Free energy of the four-level solid-on-solid model on the stacked triangular lattice

The infinite stacked triangular lattice has a site at each integer (x,y,z). Bonds join sites that differ by (1,0,0), (0,1,0), (0,0,1) or (1,−1,0). Each site has a height h = 0 to 3, with steps gᵢⱼ = |hᵢ − hⱼ|, and eᵢ is 1 at either wall (h = 0 or 3) and 0 between them. The Boltzmann weight has a factor (10/11)^gᵢⱼ for each bond and (2/3)^eᵢ for each site. Z sums these weights on a box of N sites with free boundaries. Bound p = lim (ln Z)/N, which is −βf per site.

Bounds are rounded outwards (lower ones down, upper ones up). Gaps and percentages come from the printed numbers.

Give the states 0, 1, 2, 3 independent probabilities (1/7, 5/14, 5/14, 1/7) on every site. By Gibbs–Bogoliubov, p is at least any state's entropy plus its mean log weight, here 1.2914 + (194/49) ln(10/11) + (2/7) ln(2/3), so p ≥ 0.7982.

Order the sites by z, then y, then x, and write the weight as a product of one factor W per site, which depends on that site and on a few earlier ones, its shield. Summing over the last site turns its W into a number R(shield), and so on backwards, so each site multiplies Z by between min R and max R. Moving a positive factor from some sites in one W to their translates in another leaves p unchanged, and can make R more even. Site 0 is the origin, and its shield is the first k of 1, 2, … = (−1,0,0), (1,−1,0), (0,−1,0), (0,0,−1), (2,−1,0), (0,1,−1), (−1,1,−1). Shield states are listed up to reflecting the heights.

With nothing moved, only the sites that interact with site 0 matter.
W = (10/11)^(g₀₁ + g₀₂ + g₀₃ + g₀₄) · (2/3)^e₀. The 128 sums run from R(0033) = 2×0.3763 + 2×0.5645 ≈ 1.882 to R(1111) = 0.455 + 1 + 0.683 + 0.311 = 2.449.
Hence, rounding outwards, 1.881 ≤ e^p ≤ 2.450, and 0.631 ≤ p ≤ 0.897.

At k = 4, move factors from 1 to 0; 2 to 0; 3 to 0 and 4 to 0.
W = (10/11)^(g₀₁ + g₀₂ + g₀₃ + g₀₄) · (2/3)^e₀ · (15/16)^(4e₀ − e₁ − e₂ − e₃ − e₄). The 128 sums run from R(0033) = 2×0.376 + 2×0.731 = 2.214 to R(0000) = 0.667 + 0.884 + 0.604 + 0.212 = 2.367.
Hence, rounding outwards, 2.214 ≤ e^p ≤ 2.368, and 0.794 ≤ p ≤ 0.863.

Next, arbitrary moved factors are optimized for each side separately, the lower one by a local search. The upper bound is then the Markov entropy decomposition, which replaces the entropy per site by that of a site given its shield. Gaps are relative to Δ = p − 0.7070, the gain over uniformly random states, which is 0.101 at the midpoint of the best bounds.
k | shield states | p ≥ | p ≤ | gap/Δ | time
4 | 128 | 0.799 | 0.823 | 24% | 0.3 s
5 | 512 | 0.801 | 0.816 | 15% | 0.5 s
6 | 2,048 | 0.802 | 0.814 | 12% | 2 s
7 | 8,192 | 0.8031 | 0.8128 | 9.6% | 13 s

Adding (2,−1,0) at k = 5 divides the gap by 1.6, while adding (−1,1,−1) at k = 7 removes 19% of it. The Bethe approximation, 0.8066, is not excluded by the bounds. At k = 5, the upper bound is 0.897 with nothing moved, 0.834 with one-site factors and 0.816 with pairs, as with all factors.

The local distribution that attains the k = 7 upper bound has, uncertified, ⟨gᵢⱼ⟩ = 0.910 and ⟨eᵢ⟩ = 0.289, against 0.990 and 0.286 in the product state. With the weight (2/3)^(eᵢ) changed to w^(eᵢ), w = 8/15 gives p ≤ 0.7544 and w = 5/6 gives p ≤ 0.8838. As p is convex in ln w, with slope ⟨eᵢ⟩, chords to p ≥ 0.8031 prove 0.21 ≤ ⟨eᵢ⟩ ≤ 0.37, averaged over sites.